A quantum dot of 21 unit cubes in three layers

Layer 1:
· · · · ·
· · · · ·
A B C · ·
· · · · ·

Layer 2:
· · · · ·
· · D E ·
F G H · ·
I J K · ·

Layer 3:
· · L M ·
· · N O P
· Q R S T
· · U · ·

Layers are stacked along z, with x to the right and y up the page. Bound the lowest eigenvalue λ of the continuum −∇² in the union of A to U, with ψ = 0 on its surface. Which shared faces matter most to the lower bound?

Bounds are rounded outwards (lower ones down, upper ones up). Gaps and losses come from the printed bounds.

Enlarging the dot lowers λ, so the enclosing 5×4×3 box gives λ ≥ π²(1/25 + 1/16 + 1/9) ≥ 2.108. The ball of the same volume 21, with a radius just under 1.7115, lies lower too (Faber–Krahn), so λ ≥ π²/1.7115² ≥ 3.369. Along a wall-to-wall chord of length ℓ, the kinetic energy is at least π²/ℓ² per unit probability. Summed over the axis-parallel chords through a point, 1/ℓ² is 1/16 + 1/16 + 1/9 = 17/72 in R; 1/9 + 1/9 + 1/9 = 1/3 in H; 1/16 + 1/9 + 1/4 = 61/144 in N; 1/9 + 1/9 + 1/4 = 17/36 in G, K and O; 1/9 + 1/4 + 1/4 = 11/18 in D and F; 1/16 + 1/9 + 1 = 169/144 in Q and S; and no less in A, B, C, E, I, J, L, M, P, T and U. So λ ≥ 17π²/72 ≥ 2.330.

A plane section, which costs at least its own lowest level (certified separately), can replace two of the chords. Each cube then pays for its section and for the chord normal to it.

normal | sections and their lower bounds | a cheapest cube | λ ≥
x | CDHKLNRU 3.21; BGJQ, EMOS 8.10; AFI 9.58; PT 12.33 | R: 3.21 + π²/16 | 3.82
y | ABCFGHQRST 2.68; DENOP 4.69; IJKU 9.35; LM 12.33 | R: 2.68 + π²/16 | 3.29
z | LMNOPQRSTU 2.60; DEFGHIJK 3.47; ABC 10.96 | Q: 2.60 + π²/9 | 3.69

The inscribed 3×1×2 box ABCFGH gives λ ≤ 49π²/36 ≤ 13.44. A better trial state mixes the normalized ground states of four boxes, each extended by zero: u₁ on BCGHQR (2×1×3, level 13.44), u₂ on DHKNRU (1×3×2, level 13.44), u₃ on FGHIJK (3×2×1, level 13.44) and u₄ on LMNORS (2×3×1, level 13.44). Where they overlap, (∫uᵢuⱼ, ∫∇uᵢ·∇uⱼ) is (0.348, 1.63) for u₁u₂ and u₁u₃; (0.0408, −0.0111) for u₁u₄; (0.174, 0.812) for u₂u₃; (0.219, 1.11) for u₂u₄. These are rounded to the safe side, and ψ = 10u₁ + 9u₂ + 8u₃ + 4u₄ has ∫ψ² ≥ 423.408 and ∫|∇ψ|² ≤ 4258, so λ ≤ 10.06.

Hersch's method gives each shared face its own number p, and adds p∫ψ² over that face to the energy on one side and −p∫ψ² on the other, which changes nothing in total. Each cube then separates into intervals with these Robin coefficients at their ends (∞ at walls), and λ is at least the lowest cube's level. The table gives each interval's two coefficients and its ground state, with rounded constants and coordinates measured within the cube, and adds up the exact levels, each rounded down.

cube | x ends: ground state | y | z | level ≥
A | (∞, −1.2): sinh(0.790x) | (∞, ∞): sin(πy) | (∞, −1.6): sinh(1.43z) | −0.63 + 9.86 − 2.04 = 7.19
B | (1.2, −0.2): sin(0.751x + 0.56) | (∞, ∞): sin(πy) | (∞, −1.9): sinh(1.80z) | 0.56 + 9.86 − 3.24 = 7.18
C | (0.2, ∞): sin(1.69(1−x)) | (∞, ∞): sin(πy) | (∞, −2.4): sinh(2.36z) | 2.85 + 9.86 − 5.56 = 7.15
D | (∞, 1.5): sin(2.17x) | (−0.8, ∞): sin(0.759(1−y)) | (∞, −0.4): sin(1.26z) | 4.72 + 0.57 + 1.59 = 6.88
E | (−1.5, ∞): sinh(1.29(1−x)) | (∞, ∞): sin(πy) | (∞, −1.4): sinh(1.14z) | −1.66 + 9.86 − 1.31 = 6.89
F | (∞, −1.7): sinh(1.55x) | (1.4, ∞): sin(2.15(1−y)) | (1.6, ∞): sin(2.20(1−z)) | −2.42 + 4.61 + 4.83 = 7.02
G | (1.7, −0.9): sinh(0.762x + 0.48) | (1.8, ∞): sin(2.25(1−y)) | (1.9, 1.3): cos(1.57z − 0.88) | −0.59 + 5.04 + 2.46 = 6.91
H | (0.9, ∞): sin(1.99(1−x)) | (1.2, 0.8): cos(1.30y − 0.75) | (2.4, 0): cos(1.13(1−z)) | 3.97 + 1.68 + 1.27 = 6.92
I | (∞, −1.5): sinh(1.29x) | (∞, −1.4): sinh(1.14y) | (∞, ∞): sin(πz) | −1.66 − 1.31 + 9.86 = 6.89
J | (1.5, −0.6): 1 + 1.50x | (∞, −1.8): sinh(1.68y) | (∞, ∞): sin(πz) | −2.82 + 9.86 = 7.04
K | (0.6, ∞): sin(1.88(1−x)) | (∞, −1.2): sinh(0.790y) | (∞, 1): sin(2.03z) | 3.53 − 0.63 + 4.11 = 7.01
L | (∞, −0.1): sin(1.50x) | (−2.3, ∞): sinh(2.25(1−y)) | (∞, ∞): sin(πz) | 2.26 − 5.06 + 9.86 = 7.06
M | (0.1, ∞): sin(1.63(1−x)) | (−2.4, ∞): sinh(2.36(1−y)) | (∞, ∞): sin(πz) | 2.66 − 5.56 + 9.86 = 6.96
N | (∞, 0.6): sin(1.88x) | (−0.6, 2.3): sin(0.451(1−y) + 0.19) | (0.4, ∞): sin(1.79(1−z)) | 3.53 + 0.20 + 3.20 = 6.93
O | (−0.6, 2.7): sin(0.529(1−x) + 0.19) | (0.7, 2.4): sin(1.47(1−y) + 0.55) | (1.4, ∞): sin(2.15(1−z)) | 0.28 + 2.15 + 4.61 = 7.04
P | (−2.7, ∞): sinh(2.67(1−x)) | (1.3, ∞): sin(2.12(1−y)) | (∞, ∞): sin(πz) | −7.16 + 4.49 + 9.86 = 7.19
Q | (∞, −1.5): sinh(1.29x) | (∞, ∞): sin(πy) | (−1.3, ∞): sinh(0.978(1−z)) | −1.66 + 9.86 − 0.96 = 7.24
R | (1.5, 1.9): cos(1.61x − 0.75) | (1.8, 0.6): cos(1.35y − 0.93) | (0, ∞): cos(πz/2) | 2.60 + 1.81 + 2.46 = 6.87
S | (−1.9, 1.5): cosh(1.91(1−x) + 1.1) | (∞, −0.7): sin(0.921y) | (∞, ∞): sin(πz) | −3.65 + 0.84 + 9.86 = 7.05
T | (−1.5, ∞): sinh(1.29(1−x)) | (∞, −1.3): sinh(0.978y) | (∞, ∞): sin(πz) | −1.66 − 0.96 + 9.86 = 7.24
U | (∞, ∞): sin(πx) | (∞, −1.8): sinh(1.68y) | (−1, ∞): (1−z) | 9.86 − 2.82 = 7.04

Hence λ ≥ 6.87, set by R, which beats the planes' 3.82. Subdividing tightens this. Each row below uses the optimal p on its grid for the lower bound, and Rayleigh–Ritz with piecewise triquadratic functions for the upper one. Graded parts grow as 1:3:5 from both ends.

parts per side | numbers p | functions | lower | upper | gap/upper | time
1 | 31 | 63 | 6.96 | 8.49 | 18% | 8 ms
2 equal | 376 | 879 | 7.36 | 8.30 | 11% | 0.1 s
4 equal | 3520 | 8799 | 7.74 | 8.20 | 5.6% | 0.8 s
4 graded | 3520 | 8799 | 7.85 | 8.17 | 3.9% | 0.9 s
6 graded | 12456 | 31823 | 7.98 | 8.15 | 2.1% | 10 s

The undivided cubes give 6.968 with optimal p. Here one face at a time is held at p = 0, a plain Neumann cut, and the others are re-optimized.

face | size of its best p | λ ≥ | loss
G–J | 1.81 | 6.517 | 0.451
C–H | 2.43 | 6.639 | 0.329
G–H | 0.90 | 6.643 | 0.325
R–S | 1.90 | 6.653 | 0.315
Q–R | 1.57 | 6.704 | 0.264
B–G | 1.97 | 6.714 | 0.254
R–U | 1.80 | 6.735 | 0.233
H–K | 1.24 | 6.748 | 0.220
G–Q | 1.30 | 6.794 | 0.174
E–O | 1.40 | 6.798 | 0.170
D–H | 0.83 | 6.805 | 0.163
D–E | 1.49 | 6.824 | 0.144
M–O | 2.42 | 6.834 | 0.134
F–G | 1.72 | 6.872 | 0.096

No other face costs more than the last row. The largest p, 2.75 at O–P, isn't the most needed: its two cubes hold 4.9% of the best trial state, and those of G–J hold 18%.